The first gap of a non-separable two-dimensional optical lattice, without searching the zone

An atom in the infinite continuum has H = −(∂x² + ∂y²) + V, of period 2π in each coordinate, with

V = −0.6 C₁ − C₂ + 0.2 C₃ − 0.1 C₄ − 0.4 C₅
C₁ = cos x
C₂ = cos y
C₃ = cos x cos y
C₄ = cos 2y
C₅ = cos x cos 2y

All quantities are dimensionless, and Eₙ(k) is the nth Bloch level. Bound Δ = min E₂(k) − max E₁(k).

Bounds are rounded outwards (lower ones down, upper ones up). Percentages and bounds on Δ come from the printed numbers.

First compare with separable potentials. For factors in [−1, 1], a product falls short of 1 by at most the sum of their shortfalls, and is at most the mean of their squares. Both bounds are exact at the origin:

−1 + cos x + cos y ≤ C₃ ≤ 1/2 + (1/4) cos 2x + (1/4) cos 2y
−1 + cos x + cos 2y ≤ C₅ ≤ 1/2 + (1/4) cos 2x + (1/4) cos 4y
V ≥ V₋ = −0.4 − 0.4 cos x − 0.1 cos 2x − 0.8 cos y − 0.1 cos 2y − 0.1 cos 4y
V ≤ V₊ = 0.5 − cos x + 0.05 cos 2x − cos y − 0.45 cos 2y

Their bands are sums of one-dimensional bands, whose edges are periodic or antiperiodic levels. Leaving out the constants:

axis | V₋: band 1 starts above | V₋: band 2 starts above | V₊: band 1 ends below
x | −0.082 | 0.436 | −0.337
y | −0.278 | 0.573 | −0.463

So E₁ ≤ 0.5 − 0.337 − 0.463 = −0.3 and, exciting along x, E₂ ≥ −0.4 + 0.436 − 0.278 = −0.242. That proves Δ ≥ 0.058.

Next put walls at x, y = ±π. Every Bloch state is allowed by free (Neumann) walls, and every state within hard (Dirichlet) walls obeys any Bloch condition. So at all k, E₂ is at least the second free level N₂, and E₁ at most the first hard level D₁. The box's states separate by parity. Term by term V ≥ −(0.6×1 + 1×1 + 0.2×1 + 0.1×1 + 0.4×1) = −2.3, and subdividing the cell proves V ≥ v = −1.91.

The factor cosⁿ(x/2) vanishes on the walls, and has ⟨−∂x²⟩ = n²/(8n − 4) and ⟨cos hx⟩ = n!²/[(n − h)!(n + h)!]. The product with n = 2 and 3 has kinetic energy 1/3 + 9/20, and ⟨C₁⟩ = 2/3, ⟨C₂⟩ = 3/4, ⟨C₃⟩ = 1/2, ⟨C₄⟩ = 3/10 and ⟨C₅⟩ = 1/5. So D₁ ≤ −0.376, which with the bound from V₋ gives Δ ≥ 0.134.

N₂ is the least of the second all-even free level and the other parities' lowest ones. To see how one is bounded, take the lowest that is odd only in x.

function | kinetic energy t | mean square
f₁ = sin(x/2) | 0.25 | 1/2
f₂ = sin(x/2) cos y | 1.25 | 1/4
f₃ = sin(3x/2) | 2.25 | 1/2
f₄ = sin(3x/2) cos y | 3.25 | 1/4
f₅ = sin(x/2) cos 2y | 4.25 | 1/4
f₆ = sin(3x/2) cos 2y | 6.25 | 1/4
f₇ = sin(x/2) cos 3y | 9.25 | 1/4
f₈ = sin(3x/2) cos 3y | 11.25 | 1/4

C₁f₁ = −(1/2) f₁ + (1/2) f₃
C₂f₁ = f₂
C₃f₁ = −(1/2) f₂ + (1/2) f₄
C₄f₁ = f₅
C₅f₁ = −(1/2) f₅ + (1/2) f₆
Vf₁ = 0.3 f₁ − 1.1 f₂ − 0.3 f₃ + 0.1 f₄ + 0.1 f₅ − 0.2 f₆
C₁f₂ = −(1/2) f₂ + (1/2) f₄
C₂f₂ = (1/2) f₁ + (1/2) f₅
C₃f₂ = −(1/4) f₁ + (1/4) f₃ − (1/4) f₅ + (1/4) f₆
C₄f₂ = (1/2) f₂ + (1/2) f₇
C₅f₂ = −(1/4) f₂ + (1/4) f₄ − (1/4) f₇ + (1/4) f₈
Vf₂ = −0.55 f₁ + 0.35 f₂ + 0.05 f₃ − 0.4 f₄ − 0.55 f₅ + 0.05 f₆ + 0.05 f₇ − 0.1 f₈

Orthogonal to f₁ and f₂, H ≥ t + v ≥ 2.25 − 1.91 = 0.34. So E = −0.04 is a lower bound if the Schur complement of H − E on f₁ and f₂ is nonnegative. Each other function lowers that by at most the product of its couplings over t + v − E, which leaves 1/2 × [[a, b], [b, c]], with
a = 0.59 − 0.09/0.38 − 0.005/1.38 − 0.005/2.38 − 0.02/4.38 ≥ 0.342
c = 0.82 − 0.0025/0.38 − 0.08/1.38 − 0.15125/2.38 − 0.00125/4.38 − 0.00125/7.38 − 0.005/9.38 ≥ 0.69
|b| = |−0.55 + 0.015/0.38 + 0.02/1.38 + 0.0275/2.38 + 0.005/4.38| ≤ 0.484
As a > 0 and ac ≥ b², this level is at least −0.04. That is above the −0.242 from V₋.

In large bases of sines and cosines, Ritz's method and a Schur complement, with V ≥ −1.91 on the omitted functions, give:

walls | first function | its energy | lowest level | second level
free | 1 | 0 | [−0.541, −0.540] | [0.706, 0.707]
free | sin(y/2) | 0.75 | [0.465, 0.466] | –
free | sin(x/2) | 0.55 | [0.08258, 0.08259] | –
free | sin(x/2) sin(y/2) | 1.35 | [1.086, 1.087] | –
hard | cos(x/2) cos(y/2) | −0.25 | [−0.43443, −0.43442] | –

So N₂ ≥ 0.08258, from the sin(x/2) level, D₁ ≤ −0.43442, and Δ ≥ 0.51700. Conversely, E₂ ≤ 0.08259 at k = (1/2, 0) and E₁ ≥ −0.43443 at (1/2, 1/2), so Δ ≤ 0.51702. Reflected in the walls, a box's states are Bloch states, and here the walls lose nothing within the precision. Smaller bases, with at least one function for each level, fall short of that upper bound on Δ as follows.

kinetic energy up to | free functions | N₂ ≥ | D₁ ≤ | Δ ≥ | relative shortfall | time
1 | 6 | −1.06 | −0.24 | −0.82 | 259% | 11 ms
2.5 | 13 | 0.045 | −0.415 | 0.460 | 11% | 28 ms
5 | 22 | 0.080 | −0.422 | 0.502 | 2.9% | 14 ms
10 | 39 | 0.08250 | −0.43408 | 0.51658 | 0.085% | 17 ms
20 | 71 | 0.08258 | −0.43442 | 0.51700 | 0.0039% | 25 ms

Moving one pair of walls to 0 and 2π gives N₂ ≥ −0.465 and D₁ ≤ 0.111 for x; N₂ ≥ −0.511 and D₁ ≤ 0.541 for y. Each of these fails to separate the bands.